Anticommuting sets for the Majorana–Hubbard model on a graph of six sites and seven bonds

The γᵢ are Hermitian, with γᵢγⱼ + γⱼγᵢ = 2δᵢⱼ, and act on 8 states, of both fermion parities. A string is a Hermitian product such as iγ₁γ₂, and squares to 1. Enclose the lowest eigenvalue E₀ of
  (a) H = −iγ₁γ₂ − iγ₁γ₃ − iγ₂γ₃ + 2iγ₃γ₄ − iγ₃γ₅ − iγ₃γ₆ − iγ₅γ₆ + γ₁γ₂γ₃γ₄ + 3γ₁γ₂γ₃γ₅ + γ₃γ₄γ₅γ₆
  (b) H = iγ₁γ₂ − iγ₁γ₃ − iγ₂γ₃ + iγ₃γ₄ − iγ₃γ₅ − iγ₃γ₆ + iγ₅γ₆ + 2γ₁γ₂γ₃γ₆ + 2γ₃γ₄γ₅γ₆

Bounds are rounded outwards (lower ones down, upper ones up). Percentages come from the rounded numbers as printed.

(a) Giving each term its own lowest eigenvalue, E₀ ≥ −13. These terms anticommute:
  iγ₁γ₂ with iγ₁γ₃, iγ₂γ₃
  iγ₁γ₃ with iγ₂γ₃, iγ₃γ₄, iγ₃γ₅, iγ₃γ₆, γ₃γ₄γ₅γ₆
  iγ₂γ₃ with iγ₃γ₄, iγ₃γ₅, iγ₃γ₆, γ₃γ₄γ₅γ₆
  iγ₃γ₄ with iγ₃γ₅, iγ₃γ₆, γ₁γ₂γ₃γ₅
  iγ₃γ₅ with iγ₃γ₆, iγ₅γ₆, γ₁γ₂γ₃γ₄
  iγ₃γ₆ with iγ₅γ₆, γ₁γ₂γ₃γ₄, γ₁γ₂γ₃γ₅
  iγ₅γ₆ with γ₁γ₂γ₃γ₅
  γ₁γ₂γ₃γ₄ with γ₁γ₂γ₃γ₅
A sum Σ aP of mutually anticommuting strings squares to Σ a², so it is at least −√(Σ a²). Splitting the terms into such groups,
  −iγ₁γ₃ − iγ₂γ₃ + γ₃γ₄γ₅γ₆ ≥ −√(1 + 1 + 1) = −√3
  2iγ₃γ₄ + 3γ₁γ₂γ₃γ₅ − iγ₃γ₆ ≥ −√(4 + 9 + 1) = −√14
  −iγ₃γ₅ − iγ₅γ₆ ≥ −√(1 + 1) = −√2
  −iγ₁γ₂ + γ₁γ₂γ₃γ₄ ≥ −2 (term by term)
and E₀ ≥ −2 − √2 − √3 − √14 ≥ −8.8880.

Putting a = ⟨P⟩ gives Σ⟨P⟩² ≤ 1 on any such set. These inequalities can be added with weights, even where the sets overlap. The weighted sets
  2 × {iγ₁γ₂, iγ₁γ₃, iγ₂γ₃}
  3 × {iγ₁γ₃, iγ₂γ₃, iγ₃γ₄, iγ₃γ₅, iγ₃γ₆}
  2 × {iγ₃γ₄, iγ₃γ₆, γ₁γ₂γ₃γ₅}
  3 × {iγ₃γ₆, γ₁γ₂γ₃γ₄, γ₁γ₂γ₃γ₅}
  3 × {iγ₃γ₆, iγ₅γ₆, γ₁γ₂γ₃γ₅}
  2 × {iγ₁γ₃, iγ₂γ₃, γ₃γ₄γ₅γ₆}
add up to 2⟨iγ₁γ₂⟩² + 7⟨iγ₁γ₃⟩² + 7⟨iγ₂γ₃⟩² + 5⟨iγ₃γ₄⟩² + 3⟨iγ₃γ₅⟩² + 11⟨iγ₃γ₆⟩² + 3⟨iγ₅γ₆⟩² + 3⟨γ₁γ₂γ₃γ₄⟩² + 8⟨γ₁γ₂γ₃γ₅⟩² + 2⟨γ₃γ₄γ₅γ₆⟩² ≤ 15. By Cauchy–Schwarz, with each squared coupling divided by its coefficient in that sum,
  ⟨H⟩² ≤ 15·(1/2 + 1/7 + 1/7 + 4/5 + 1/3 + 1/11 + 1/3 + 1/3 + 9/8 + 1/2) = 39747/616,
so E₀ ≥ −8.0328.

For an upper bound, start from the state with iγ₁γ₂ = iγ₃γ₅ = 1, iγ₄γ₆ = −1. With c = cos θ and s = sin θ, U = exp(iθG/2) has U†PU = cP + i·sPG if P anticommutes with G. Apply U in turn for
  G = iγ₂γ₃, c₁ = 24/25, s₁ = 7/25
  G = iγ₁γ₃, c₂ = 24/25, s₂ = −7/25
  G = γ₁γ₂γ₅γ₆, c₃ = 40/41, s₃ = −9/41
Only products of the fixed strings have nonzero means in the starting state, so ⟨iγ₁γ₂⟩ = c₁c₂ = 576/625, ⟨iγ₁γ₃⟩ = s₁c₃ = 56/205, ⟨iγ₂γ₃⟩ = −c₁s₂c₃ = 1344/5125, ⟨iγ₃γ₄⟩ = ⟨iγ₅γ₆⟩ = ⟨γ₁γ₂γ₃γ₄⟩ = 0, ⟨iγ₃γ₅⟩ = c₁c₂c₃ = 4608/5125, ⟨iγ₃γ₆⟩ = −s₃ = 9/41, ⟨γ₁γ₂γ₃γ₅⟩ = −c₃ = −40/41, ⟨γ₃γ₄γ₅γ₆⟩ = −c₁c₂ = −576/625. This gives ⟨H⟩ = −576/625 − 56/205 − 1344/5125 − 4608/5125 − 9/41 + 3·(−40/41) − 576/625 ≤ −6.4240.

Hence −8.0328 ≤ E₀ ≤ −6.4240, a gap of 25% of the trial energy's depth below the spectrum's mean (at 0). Numerically (uncertified) E₀ ≈ −6.5223, so the lower bound has 94% of the slack. In the numerical ground state the sets have Σ⟨P⟩² ≈ 0.96, 1.00, 0.95, 0.96, 0.96, 0.96. Equality in the bound would need, among other things, ⟨iγ₃γ₄⟩ ≈ −0.75, ⟨iγ₅γ₆⟩ ≈ 0.62 and ⟨γ₁γ₂γ₃γ₄⟩ ≈ −0.62, where that state has −0.02, 0.09 and −0.09.

(b) Term by term, E₀ ≥ −11. These terms anticommute:
  iγ₁γ₂ with iγ₁γ₃, iγ₂γ₃
  iγ₁γ₃ with iγ₂γ₃, iγ₃γ₄, iγ₃γ₅, iγ₃γ₆, γ₃γ₄γ₅γ₆
  iγ₂γ₃ with iγ₃γ₄, iγ₃γ₅, iγ₃γ₆, γ₃γ₄γ₅γ₆
  iγ₃γ₄ with iγ₃γ₅, iγ₃γ₆, γ₁γ₂γ₃γ₆
  iγ₃γ₅ with iγ₃γ₆, iγ₅γ₆, γ₁γ₂γ₃γ₆
  iγ₃γ₆ with iγ₅γ₆
  iγ₅γ₆ with γ₁γ₂γ₃γ₆
Grouping the terms,
  −iγ₁γ₃ − iγ₂γ₃ + 2γ₃γ₄γ₅γ₆ ≥ −√(1 + 1 + 4) = −√6
  iγ₃γ₄ − iγ₃γ₅ + 2γ₁γ₂γ₃γ₆ ≥ −√(1 + 1 + 4) = −√6
  −iγ₃γ₆ + iγ₅γ₆ ≥ −√(1 + 1) = −√2
  iγ₁γ₂ ≥ −1
and E₀ ≥ −1 − √2 − 2√6 ≥ −7.3132.

The weighted sets
  3 × {iγ₁γ₂, iγ₁γ₃, iγ₂γ₃}
  4 × {iγ₁γ₃, iγ₂γ₃, iγ₃γ₄, iγ₃γ₅, iγ₃γ₆}
  2 × {iγ₃γ₄, iγ₃γ₅, γ₁γ₂γ₃γ₆}
  5 × {iγ₃γ₅, iγ₅γ₆, γ₁γ₂γ₃γ₆}
  6 × {iγ₁γ₃, iγ₂γ₃, γ₃γ₄γ₅γ₆}
add up to 3⟨iγ₁γ₂⟩² + 13⟨iγ₁γ₃⟩² + 13⟨iγ₂γ₃⟩² + 6⟨iγ₃γ₄⟩² + 11⟨iγ₃γ₅⟩² + 4⟨iγ₃γ₆⟩² + 5⟨iγ₅γ₆⟩² + 7⟨γ₁γ₂γ₃γ₆⟩² + 6⟨γ₃γ₄γ₅γ₆⟩² ≤ 20. By Cauchy–Schwarz,
  ⟨H⟩² ≤ 20·(1/3 + 1/13 + 1/13 + 1/6 + 1/11 + 1/4 + 1/5 + 4/7 + 4/6) = 146117/3003,
so E₀ ≥ −6.9755.

For an upper bound, start from the state with iγ₁γ₂ = iγ₄γ₅ = iγ₃γ₆ = −1. Apply U in turn for
  G = γ₁γ₂γ₄γ₆, c₁ = 3/5, s₁ = −4/5
  G = γ₁γ₂γ₅γ₆, c₂ = 21/29, s₂ = 20/29
  G = iγ₁γ₃, c₃ = 24/25, s₃ = 7/25
  G = iγ₂γ₃, c₄ = 24/25, s₄ = −7/25
Then ⟨iγ₁γ₂⟩ = ⟨γ₃γ₄γ₅γ₆⟩ = −c₃c₄ = −576/625, ⟨iγ₁γ₃⟩ = −c₃s₄ = 168/625, ⟨iγ₂γ₃⟩ = s₃ = 7/25, ⟨iγ₃γ₄⟩ = s₁c₃c₄ = −2304/3125, ⟨iγ₃γ₅⟩ = c₁s₂c₃c₄ = 6912/18125, ⟨iγ₃γ₆⟩ = −c₁c₂c₃c₄ = −36288/90625, ⟨iγ₅γ₆⟩ = s₁ = −4/5, ⟨γ₁γ₂γ₃γ₆⟩ = −c₁c₂ = −63/145. This gives ⟨H⟩ = −576/625 − 168/625 − 7/25 − 2304/3125 − 6912/18125 + 36288/90625 − 4/5 + 2·(−63/145) + 2·(−576/625) ≤ −5.7007.

Hence −6.9755 ≤ E₀ ≤ −5.7007, a gap of 22% of the trial energy's depth below the spectrum's mean (at 0). Numerically E₀ ≈ −5.7391, so the lower bound has 97% of the slack. In the ground state the sets have Σ⟨P⟩² ≈ 0.98, 1.00, 0.91, 0.98, 0.98. Equality in the bound would need, among other things, ⟨iγ₃γ₆⟩ ≈ 0.72, ⟨γ₁γ₂γ₃γ₆⟩ ≈ −0.82 and ⟨γ₃γ₄γ₅γ₆⟩ ≈ −0.96, where that state has −0.38, −0.46 and −0.91.